A moment hierarchy for spins 1/2 on a gyroelongated hexagonal cupola

All 30 sites have spin s = 1/2. H = Σ J Sᵢ·Sⱼ over 66 bonds:
J = 1 on the path 1–2–…–24, the path 25–26–…–30, 1–12, 1–13, 1–14, 1–25, 2–14, 2–15, 2–25, 3–15, 3–16, 3–26, 4–16, 4–17, 4–26, 5–17, 5–18, 5–27, 6–18, 6–19, 6–27, 7–19, 7–20, 7–28, 8–20, 8–21, 8–28, 9–21, 9–22, 9–29, 10–22, 10–23, 10–29, 11–23, 11–24, 11–30, 12–24, 12–30, 13–24, 25–30
It has 1.1×10⁹ states and 12 site symmetries. Enclose its ground-state energy E₀.

Bounds are rounded outwards (lower ones down, upper ones up). Gaps and percentages come from the printed bounds.

Luttinger–Tisza. As a matrix, J + diag(μ) ⪰ 0 for μ = 2.39 on {1…12}, 1.91 on {13,15,17,19,21,23}, 2.46 on {14,16,18,20,22,24} and 3.28 on {25…30}. Then H + ½Σ μSᵢ² is a sum of squares, and E₀ ≥ −½Σ μ s(s+1) = −½(12×2.39×0.75 + 6×1.91×0.75 + 6×2.46×0.75 + 6×3.28×0.75) ≥ −27.968. With s² instead, unentangled states have ⟨H⟩ ≥ −9.323.

Or split H into solvable pieces and their symmetry images, and add up the minima. S(A) sums the spins on the sites A:
  0.5 S₂₅·S(1,2,26,30) ≥ −0.5×(1/2)×(2 + 1) = −0.75 [6 images]
  0.5 S₁·S(2,12,25) ≥ −0.5×(1/2)×(3/2 + 1) = −0.625 [12 images]
  0.5 S(1,13,14)² ≥ 0.5×(1/2)×(3/2) = 0.375 [12 images]
Pairs in several pieces get their full J: 2×0.5 = 1 on 1–2, 1–12, 1–25, 25–26 (and pairs equivalent by symmetry). Subtract the squares' s(s+1) terms, 18×0.75 = 13.5. So E₀ ≥ −6×0.75 − 12×0.625 + 12×0.375 − 13.5 = −21. Luttinger–Tisza's optimum would make 0.5 S₂₅·S(1,2,26,30) ≈ −1.23, below its minimum.

Singlets on 1–25, 2–15, 3–26, 4–16, 5–27, 6–19, 7–28, 8–20, 9–29, 10–23, 11–30, 12–24, 13–14, 17–18, 21–22 give E₀ ≤ −15×0.75 = −11.25.

Matrix-product states of spin 0 keeping 10, 30, 100 and 300 multiplets (33 s) certify E₀ ≤ −14.997, −15.396, −15.474 and −15.486. From below, minimize ⟨H⟩ over moments that obey ⟨O†O⟩ ≥ 0 for O in a growing span of operators, and two commutator conditions that any ground state meets. Quadratics are Sᵢ·Sⱼ, Sᵢ×Sⱼ and the symmetric traceless tensors SᵢᵃSⱼᵇ. Gaps are relative to the best trial energy, −15.486:
  the identity and the 30 spins, which is Luttinger–Tisza with the best μ (46 moments, <0.1 s): E₀ ≥ −27.920, gap 80%
  + quadratics on the 66 bonds (567 moments, 0.8 s): E₀ ≥ −17.080, gap 10%
  + ⟨[H, Sᵢ·Sⱼ×Sₖ]⟩ = 0 on connected sites, where it needs no new moments (567 moments, 0.7 s): E₀ ≥ −17.079, gap 10%
  + ⟨[O†, [H, O]]⟩ ≥ 0 on bonds (573 moments, 1 s): E₀ ≥ −16.801, gap 8.5%
So −0.5601 ≤ E₀/30 ≤ −0.5162. Entanglement gains at least −9.323 + 15.486 = 6.163, and the enclosure's width, 1.315, is 21% of that.

The quadratics gain 10.84 in reaching −17.080. That bound barely changes without Sᵢ·Sⱼ, falls to −18.641 (14% of the gain lost) without Sᵢ×Sⱼ and barely changes without the tensors.

Uncertified mean ⟨Sᵢ·Sⱼ⟩ in the last relaxation (trial state in brackets), for 96 of the 435 pairs:
  distance 1: −0.137 (−0.045) on 6 pairs like 1–2, −0.424 (−0.520) on 6 pairs like 1–12, −0.122 (−0.065) on 12 pairs like 1–13, −0.191 (−0.159) on 12 pairs like 1–14, −0.258 (−0.231) on 12 pairs like 1–25, −0.362 (−0.368) on 12 pairs like 13–14, −0.372 (−0.368) on 6 pairs like 25–26
  distance 2: −0.014 (0.019) on 12 pairs like 1–3
  distance 3: −0.055 (−0.049) on 6 pairs like 1–4
  distance 4: 0.008 (0.042) on 12 pairs like 1–5
The pieces' gap of 36% arises as the trial state's unrounded correlations give 0.5 S₂₅·S(1,2,26,30) ≈ −0.60 against −0.75, 0.5 S₁·S(2,12,25) ≈ −0.40 against −0.625 and 0.5 S(1,13,14)² ≈ 0.53 against 0.375.

With ⟨H⟩ at most the trial energy, quadratics and commutators certify that in any ground state ⟨Sᵢ·Sⱼ⟩, averaged over the 6 pairs like 1–2, is in [−0.594, 0.241], which leaves its sign open. Likewise S(S+1) ≤ 30.5, so the total spin is at most 5.